# Selected configuration interaction with a rigorous bound on everything left out: one C–C σ bond and one C–H σ bond of the molecule CC1CN=[SiH]1

The molecule C₃H₇NSi (SMILES CC1CN=[SiH]1, with its heavy atoms numbered from the left). Bond lengths in Å: C1–C2 1.52; C1–H6 1.09. We keep 4 electrons in 4 localized RHF/6-31G orbitals, and freeze the other 42. Filled in the mean field: 1 = σ(C1–H6), 2 = σ(C1–C2). Empty: 3 = σ*(C1–C2), 4 = σ*(C1–H6). The exchange integrals (pq|pq) listed below are rounded up, to keep the repulsion positive.

H = Σ h_pq E_pq + ½ Σ (pq|rs) (E_pq E_rs − δ_qr E_ps), where E_pq = a†_p↑ a_q↑ + a†_p↓ a_q↓. It is defined by these rounded integrals, in units of 5 millihartree, with h_pq = h_qp and (pq|rs) = (qp|rs) = (rs|pq). Any others are zero.
h11 = −425, h22 = −438, h33 = −256, h44 = −254, h12 = −28, h13 = −12, h14 = −33, h23 = −33, h24 = −9, h34 = −6
(11|11) = 136, (11|22) = 80, (11|33) = 82, (11|44) = 126, (22|22) = 136, (22|33) = 125, (22|44) = 82, (33|33) = 125, (33|44) = 84, (44|44) = 127
(12|12) = 4, (13|13) = 5, (14|14) = 32, (23|23) = 31, (24|24) = 4, (34|34) = 5
(11|12) = 4, (11|13) = 2, (11|14) = −1, (11|23) = 19, (11|24) = 5, (11|34) = 3, (22|12) = 3, (22|13) = 6, (22|14) = 19, (22|23) = −1, (22|24) = 1, (22|34) = 1, (33|12) = 2, (33|13) = 5, (33|14) = 20, (33|23) = −1, (44|12) = 3, (44|13) = 1, (44|14) = −2, (44|23) = 20, (44|24) = 3, (44|34) = 1
(12|13) = 3, (12|14) = 1, (12|23) = 2, (12|24) = 3, (12|34) = 3, (13|14) = 1, (13|23) = −1, (13|24) = 3, (13|34) = 4, (14|23) = 8, (14|24) = −1, (14|34) = −1, (23|24) = 1, (23|34) = −1, (24|34) = 4

Proved bounds are rounded outwards, and the gaps between them come from the printed numbers. Means, estimates and other approximate numbers below are rounded one at a time, so a list of them can miss its exact total in the last digit, and one that shows as zero may just be small.

Let E be the lowest energy of 4 electrons with total spin 0. Diagonalizing H among a few configurations gives an upper bound, and second-order perturbation theory estimates what the others add. The aim is to turn that estimate into a lower bound, without using any matrix element between two of the others. Write n1 = E_11, T12 = E_12 + E_21 and so on.

## A cheap bound that depends only on the occupations

Let δn = n − (2, 2, 0, 0), and let X_pq be δn_p for p = q and T_pq for p < q. Let W = ½ Σ (pq|rs) X_pq X_rs, summed over p ≤ q and r ≤ s. Then H − W is a one-electron operator, which is h plus the mean field's Hartree potential, less its Hartree energy and the self-interaction ½ Σ (pr|rq) E_pq:
H − W = −1214 − 81.5 δn1 − 93.5 δn2 + 75 δn3 + 78 δn4 − 16.5 T12 + T14 + 0.5 T23 + T24 + 0.5 T34
Completing the square on each T in W leaves a screened repulsion between the δn alone. Rounded, with its diagonal lowered until an exact Cholesky factorization shows that W − W′ is a sum of squares, it is
W′ = 58.5 δn1² + 55.5 δn2² + 50.5 δn3² + 54.5 δn4² + 81 δn1 δn2 + 84 δn1 δn3 + 109 δn1 δn4 + 102 δn2 δn3 + 84 δn2 δn4 + 86 δn3 δn4
Squaring a_p ± a_q and its adjoint shows that ±T_pq is at most n_p + n_q, at most 4 − n_p − n_q, and so at most 2. Bound each T in H − W by the first of these if the mean field puts fewer than two electrons in p and q, by the second if it puts more, and otherwise by 2. Then H ≥ M, where
M = −1219 − 65 δn1 − 77 δn2 + 74.5 δn3 + 77.5 δn4 + W′

From here on, write the occupations in a row, and measure energies from that of the mean-field determinant 2200, which is −1142. M is −77 there, so it is a poor bound by itself. But it is positive for most occupations, and only one of the 19 ways to occupy the orbitals with this spin has M ≤ 0:
2200: −77

## Completing the square on the coupling

Let P project on some chosen occupations, with all their spin couplings, and Q on the rest. Take an energy L below the M of all the rest, and let D = Q (M − L) Q and C = Q H P. Then
H − L = (D + C)† D⁻¹ (D + C) + Q (H − M) Q + [P (H − L) P − C† D⁻¹ C].
The first two terms are nonnegative, so E ≥ L whenever the small matrix in brackets is. That matrix is second-order perturbation theory, with M in its denominators in place of the true energies. In each round below, the matrix in brackets was checked to be positive in exact arithmetic, and the upper bound, which is the lowest eigenvalue of PHP rounded up, was checked too. We stop if the two bounds differ by less than 1 millihartree plus 12% of the upper bound's size. Start with P as the occupations just listed.

## Round 1

P has one state. The upper bound is 0.00, and the highest L that works is −9.28. The lowest eigenvector x of the matrix in brackets has its main weights of about 1.00 on 2200.
For the main occupations outside P, the table shows the length v of the part of Hx that has them, the mean energy H̄ of that part, and how much it lowers the energy of x in perturbation theory and in the bound. The table has up to ten of them, those for which its last column is largest.

| occupations | v | H̄ | M | v²/(H̄ − L) | v²/(M − L) |
| --- | --- | --- | --- | --- | --- |
| 2110 | 1.41 | 205.0 | 78.5 | 0.01 | 0.02 |
| 2101 | 1.41 | 198.0 | 103.5 | 0.01 | 0.02 |
| 2020 | 31.00 | 359.0 | 242 | 2.61 | 3.82 |
| 2002 | 4.00 | 487.0 | 336 | 0.03 | 0.05 |
| 1201 | 1.41 | 197.0 | 69.5 | 0.01 | 0.03 |
| 1120 | 1.41 | 354.0 | 239 | 0.01 | 0.01 |
| 1111 | 14.00 | 387.1 | 224 | 0.49 | 0.84 |
| 0220 | 5.00 | 453.0 | 302 | 0.05 | 0.08 |
| 0211 | 1.41 | 360.0 | 244 | 0.01 | 0.01 |
| 0202 | 32.00 | 341.0 | 224 | 2.92 | 4.39 |

Summed over everything outside P, with unrounded values, the energy of x is lowered by about 6.16 in perturbation theory and by 9.28 in the bound.
In the table, the difference is largest for 2020, 1111 and 0202, so move those into P.

## Round 2

P has five states. The upper bound is −5.98, and the highest L that works is −6.34. The lowest eigenvector x of the matrix in brackets has its main weights of about 0.98 on 2200.

Summed over everything outside P, with unrounded values, the energy of x is lowered by about 0.22 in perturbation theory and by 0.34 in the bound.
The two bounds are now close, so stop here.

## Result

So −1148.34 ≤ E ≤ −1147.98 is proved for this Hamiltonian. The window is 0.36 wide (about 1.8 millihartree), against the 5.98 by which the upper bound lies below the mean-field determinant. Diagonalizing in floating point gives E ≈ −1148.21, which isn't part of the proof.

# The same method for one C–C σ bond and one C–H σ bond of the molecule CC1CN=[SiH]1 with its C1–C2 bond stretched to 2.35 Å

The molecule C₃H₇NSi (SMILES CC1CN=[SiH]1, with its heavy atoms numbered from the left), with its C1–C2 bond stretched from 1.52 to 2.35 Å. Bond lengths in Å: C1–H6 1.09. We keep 4 electrons in 4 localized RHF/6-31G orbitals, and freeze the other 42. Filled in the mean field: 1 = σ(C1–H6), 2 = σ(C1–C2). Empty: 3 = σ*(C1–C2), 4 = σ*(C1–H6). The exchange integrals (pq|pq) listed below are rounded up, to keep the repulsion positive.

H = Σ h_pq E_pq + ½ Σ (pq|rs) (E_pq E_rs − δ_qr E_ps), where E_pq = a†_p↑ a_q↑ + a†_p↓ a_q↓. It is defined by these rounded integrals, in units of 5 millihartree, with h_pq = h_qp and (pq|rs) = (qp|rs) = (rs|pq). Any others are zero.
h11 = −403, h22 = −300, h33 = −257, h44 = −226, h12 = −13, h13 = −7, h14 = −23, h23 = −43, h24 = −7, h34 = −8
(11|11) = 137, (11|22) = 66, (11|33) = 72, (11|44) = 127, (22|22) = 92, (22|33) = 92, (22|44) = 66, (33|33) = 100, (33|44) = 72, (44|44) = 127
(12|12) = 4, (13|13) = 5, (14|14) = 32, (23|23) = 32, (24|24) = 3, (34|34) = 4
(11|23) = 24, (11|24) = 5, (11|34) = 2, (22|12) = 4, (22|13) = 4, (22|14) = 13, (22|23) = −1, (22|34) = 1, (33|12) = 3, (33|13) = 4, (33|14) = 16, (33|23) = −1, (44|12) = −1, (44|13) = −1, (44|14) = −3, (44|23) = 24, (44|24) = 4
(12|13) = 4, (12|14) = 3, (12|23) = 1, (12|24) = 2, (12|34) = 3, (13|14) = 2, (13|24) = 2, (13|34) = 3, (14|23) = 8, (14|24) = −2, (14|34) = −1, (23|24) = 1, (23|34) = −1, (24|34) = 3

Let E be the lowest energy of 4 electrons with total spin 0.

## A cheap bound that depends only on the occupations

Let δn = n − (2, 2, 0, 0), and let X_pq be δn_p for p = q and T_pq for p < q. Let W = ½ Σ (pq|rs) X_pq X_rs, summed over p ≤ q and r ≤ s. Then H − W is a one-electron operator, which is h plus the mean field's Hartree potential, less its Hartree energy and the self-interaction ½ Σ (pr|rq) E_pq:
H − W = −993 − 86 δn1 − 49.5 δn2 + 0.5 δn3 + 77 δn4 − 6 T12 − T13 + 2 T14 + 0.5 T23 − 3.5 T34
Completing the square on each T in W leaves a screened repulsion between the δn alone. Rounded, with its diagonal lowered until an exact Cholesky factorization shows that W − W′ is a sum of squares, it is
W′ = 53 δn1² + 41 δn2² + 42.5 δn3² + 48 δn4² + 71 δn1 δn2 + 74 δn1 δn3 + 98 δn1 δn4 + 82 δn2 δn3 + 71 δn2 δn4 + 74 δn3 δn4
Squaring a_p ± a_q and its adjoint shows that ±T_pq is at most n_p + n_q, at most 4 − n_p − n_q, and so at most 2. Bound each T in H − W by the first of these if the mean field puts fewer than two electrons in p and q, by the second if it puts more, and otherwise by 2. Then H ≥ M, where
M = −1000 − 80 δn1 − 43.5 δn2 − 3 δn3 + 73.5 δn4 + W′

From here on, write the occupations in a row, and measure energies from that of the mean-field determinant 2200, which is −921. M is −79 there, so it is a poor bound by itself. But it is positive for most occupations, and only two of the 19 ways to occupy the orbitals with this spin have M ≤ 0:
2200: −79, 2110: −37

## Completing the square on the coupling

In each round below, the matrix in brackets was checked to be positive in exact arithmetic, and the upper bound, which is the lowest eigenvalue of PHP rounded up, was checked too. Start with P as the occupations just listed.

## Round 1

P has two states. The upper bound is 0.00, and the highest L that works is −31.41. The lowest eigenvector x of the matrix in brackets has its main weights of about 1.00 on 2200.

| occupations | v | H̄ | M | v²/(H̄ − L) | v²/(M − L) |
| --- | --- | --- | --- | --- | --- |
| 2020 | 32.00 | 116.0 | 8 | 6.95 | 25.98 |
| 2011 | 1.41 | 206.0 | 101 | 0.01 | 0.02 |
| 2002 | 3.02 | 371.0 | 227 | 0.02 | 0.04 |
| 1201 | 1.48 | 200.0 | 77.5 | 0.01 | 0.02 |
| 1111 | 14.45 | 279.5 | 119.5 | 0.67 | 1.38 |
| 1102 | 2.83 | 314.0 | 210.5 | 0.02 | 0.03 |
| 0220 | 4.97 | 303.0 | 161 | 0.07 | 0.13 |
| 0211 | 2.81 | 287.0 | 184 | 0.02 | 0.04 |
| 0202 | 32.00 | 346.0 | 240 | 2.71 | 3.77 |
| 0112 | 0.15 | 432.0 | 282 | 0.00 | 0.00 |

Summed over everything outside P, with unrounded values, the energy of x is lowered by about 10.49 in perturbation theory and by 31.41 in the bound.
In the table, the difference is largest for 2020, so move that into P.

## Round 2

P has three states. The upper bound is −8.24, and the highest L that works is −13.60. The lowest eigenvector x of the matrix in brackets has its main weights of about 0.94 on 2200 and 0.06 on 2020.

| occupations | v | H̄ | M | v²/(H̄ − L) | v²/(M − L) |
| --- | --- | --- | --- | --- | --- |
| 2011 | 3.43 | 206.0 | 101 | 0.05 | 0.10 |
| 1201 | 1.43 | 200.0 | 77.5 | 0.01 | 0.02 |
| 1120 | 2.41 | 165.0 | 61.5 | 0.03 | 0.08 |
| 1111 | 11.42 | 267.6 | 119.5 | 0.46 | 0.98 |
| 1102 | 2.75 | 314.0 | 210.5 | 0.02 | 0.03 |
| 1021 | 2.00 | 316.0 | 164.5 | 0.01 | 0.02 |
| 0220 | 3.85 | 303.0 | 161 | 0.05 | 0.08 |
| 0211 | 2.73 | 287.0 | 184 | 0.02 | 0.04 |
| 0202 | 31.04 | 346.0 | 240 | 2.68 | 3.80 |
| 0022 | 7.78 | 462.0 | 327 | 0.13 | 0.18 |

Summed over everything outside P, with unrounded values, the energy of x is lowered by about 3.49 in perturbation theory and by 5.36 in the bound.
In the table, the difference is largest for 1111 and 0202, so move those into P.

## Round 3

P has six states. The upper bound is −11.36, and the highest L that works is −12.16. The lowest eigenvector x of the matrix in brackets has its main weights of about 0.93 on 2200 and 0.06 on 2020.

Summed over everything outside P, with unrounded values, the energy of x is lowered by about 0.51 in perturbation theory and by 0.82 in the bound.
The two bounds are now close, so stop here.

## Result

So −933.16 ≤ E ≤ −932.36 is proved for this Hamiltonian. The window is 0.80 wide (about 4.0 millihartree), against the 11.36 by which the upper bound lies below the mean-field determinant. Diagonalizing in floating point gives E ≈ −932.85, which isn't part of the proof.

# The same method for one C–C σ bond and one C–H σ bond of the molecule CC1CN=[SiH]1 with its C1–C2 bond stretched to 3.30 Å

The molecule C₃H₇NSi (SMILES CC1CN=[SiH]1, with its heavy atoms numbered from the left), with its C1–C2 bond stretched from 1.52 to 3.30 Å. Bond lengths in Å: C1–H6 1.09. We keep 4 electrons in 4 localized RHF/6-31G orbitals, and freeze the other 42. Filled in the mean field: 1 = σ(C1–H6), 2 = σ(C1–C2). Empty: 3 = σ*(C1–C2), 4 = σ*(C1–H6). The exchange integrals (pq|pq) listed below are rounded up, to keep the repulsion positive.

H = Σ h_pq E_pq + ½ Σ (pq|rs) (E_pq E_rs − δ_qr E_ps), where E_pq = a†_p↑ a_q↑ + a†_p↓ a_q↓. It is defined by these rounded integrals, in units of 10 millihartree, with h_pq = h_qp and (pq|rs) = (qp|rs) = (rs|pq). Any others are zero.
h11 = −194, h22 = −121, h33 = −116, h44 = −105, h12 = −2, h13 = −2, h14 = −9, h23 = −26, h24 = −3, h34 = −4
(11|11) = 69, (11|22) = 29, (11|33) = 32, (11|44) = 63, (22|22) = 36, (22|33) = 38, (22|44) = 29, (33|33) = 42, (33|44) = 31, (44|44) = 63
(12|12) = 2, (13|13) = 3, (14|14) = 16, (23|23) = 17, (24|24) = 2, (34|34) = 2
(11|12) = −1, (11|23) = 14, (11|24) = 3, (22|12) = 1, (22|13) = 1, (22|14) = 5, (33|12) = 1, (33|13) = 1, (33|14) = 7, (33|23) = −1, (44|12) = −1, (44|13) = −1, (44|14) = −2, (44|23) = 14, (44|24) = 2
(12|13) = 2, (12|14) = 2, (12|23) = 1, (12|24) = 1, (12|34) = 1, (13|14) = 1, (13|24) = 1, (13|34) = 1, (14|23) = 4, (14|24) = −1, (14|34) = −1, (23|24) = 1, (23|34) = −1, (24|34) = 1

Let E be the lowest energy of 4 electrons with total spin 0.

## A cheap bound that depends only on the occupations

Let δn = n − (2, 2, 0, 0), and let X_pq be δn_p for p = q and T_pq for p < q. Let W = ½ Σ (pq|rs) X_pq X_rs, summed over p ≤ q and r ≤ s. Then H − W is a one-electron operator, which is h plus the mean field's Hartree potential, less its Hartree energy and the self-interaction ½ Σ (pr|rq) E_pq:
H − W = −451 − 43 δn1 − 19.5 δn2 − 8 δn3 + 37.5 δn4 − 1.5 T12 − 0.5 T13 + T14 + T23 + 1.5 T24 − 5 T34
Completing the square on each T in W leaves a screened repulsion between the δn alone. Rounded, with its diagonal lowered until an exact Cholesky factorization shows that W − W′ is a sum of squares, it is
W′ = 20.5 δn1² + 16.5 δn2² + 18.5 δn3² + 22 δn4² + 30 δn1 δn2 + 32 δn1 δn3 + 42 δn1 δn4 + 35 δn2 δn3 + 31 δn2 δn4 + 33 δn3 δn4
Squaring a_p ± a_q and its adjoint shows that ±T_pq is at most n_p + n_q, at most 4 − n_p − n_q, and so at most 2. Bound each T in H − W by the first of these if the mean field puts fewer than two electrons in p and q, by the second if it puts more, and otherwise by 2. Then H ≥ M, where
M = −459 − 41.5 δn1 − 18 δn2 − 13 δn3 + 32.5 δn4 + W′

From here on, write the occupations in a row, and measure energies from that of the mean-field determinant 2200, which is −413. M is −46 there, so it is a poor bound by itself. But it is positive for most occupations, and only five of the 19 ways to occupy the orbitals with this spin have M ≤ 0:
2200: −46, 2110: −41, 2020: −36, 1210: −10.5, 1120: −5.5

## Completing the square on the coupling

In each round below, the matrix in brackets was checked to be positive in exact arithmetic, and the upper bound, which is the lowest eigenvalue of PHP rounded up, was checked too. Start with P as the occupations just listed.

## Round 1

P has five states. The upper bound is −8.42, and the highest L that works is −12.04. The lowest eigenvector x of the matrix in brackets has its main weights of about 0.79 on 2200 and 0.21 on 2020.

| occupations | v | H̄ | M | v²/(H̄ − L) | v²/(M − L) |
| --- | --- | --- | --- | --- | --- |
| 2101 | 2.05 | 65.0 | 12 | 0.05 | 0.17 |
| 2011 | 4.45 | 77.0 | 17 | 0.22 | 0.68 |
| 1111 | 3.72 | 105.1 | 33.5 | 0.12 | 0.30 |
| 1102 | 1.21 | 148.0 | 87.5 | 0.01 | 0.01 |
| 1021 | 2.82 | 124.0 | 38.5 | 0.06 | 0.16 |
| 0220 | 1.86 | 135.0 | 39 | 0.02 | 0.07 |
| 0211 | 1.39 | 134.0 | 64 | 0.01 | 0.03 |
| 0202 | 14.24 | 172.0 | 104 | 1.10 | 1.75 |
| 0121 | 1.30 | 147.0 | 69 | 0.01 | 0.02 |
| 0022 | 7.24 | 196.0 | 114 | 0.25 | 0.42 |

Summed over everything outside P, with unrounded values, the energy of x is lowered by about 1.87 in perturbation theory and by 3.63 in the bound.
In the table, the difference is largest for 2011, 1111, 0202 and 0022, so move those into P.

## Round 2

P has ten states. The upper bound is −10.23, and the highest L that works is −10.70. The lowest eigenvector x of the matrix in brackets has its main weights of about 0.79 on 2200 and 0.20 on 2020.

Summed over everything outside P, with unrounded values, the energy of x is lowered by about 0.19 in perturbation theory and by 0.51 in the bound.
The two bounds are now close, so stop here.

## Result

So −423.70 ≤ E ≤ −423.23 is proved for this Hamiltonian. The window is 0.47 wide (about 4.7 millihartree), against the 10.23 by which the upper bound lies below the mean-field determinant. Diagonalizing in floating point gives E ≈ −423.41, which isn't part of the proof.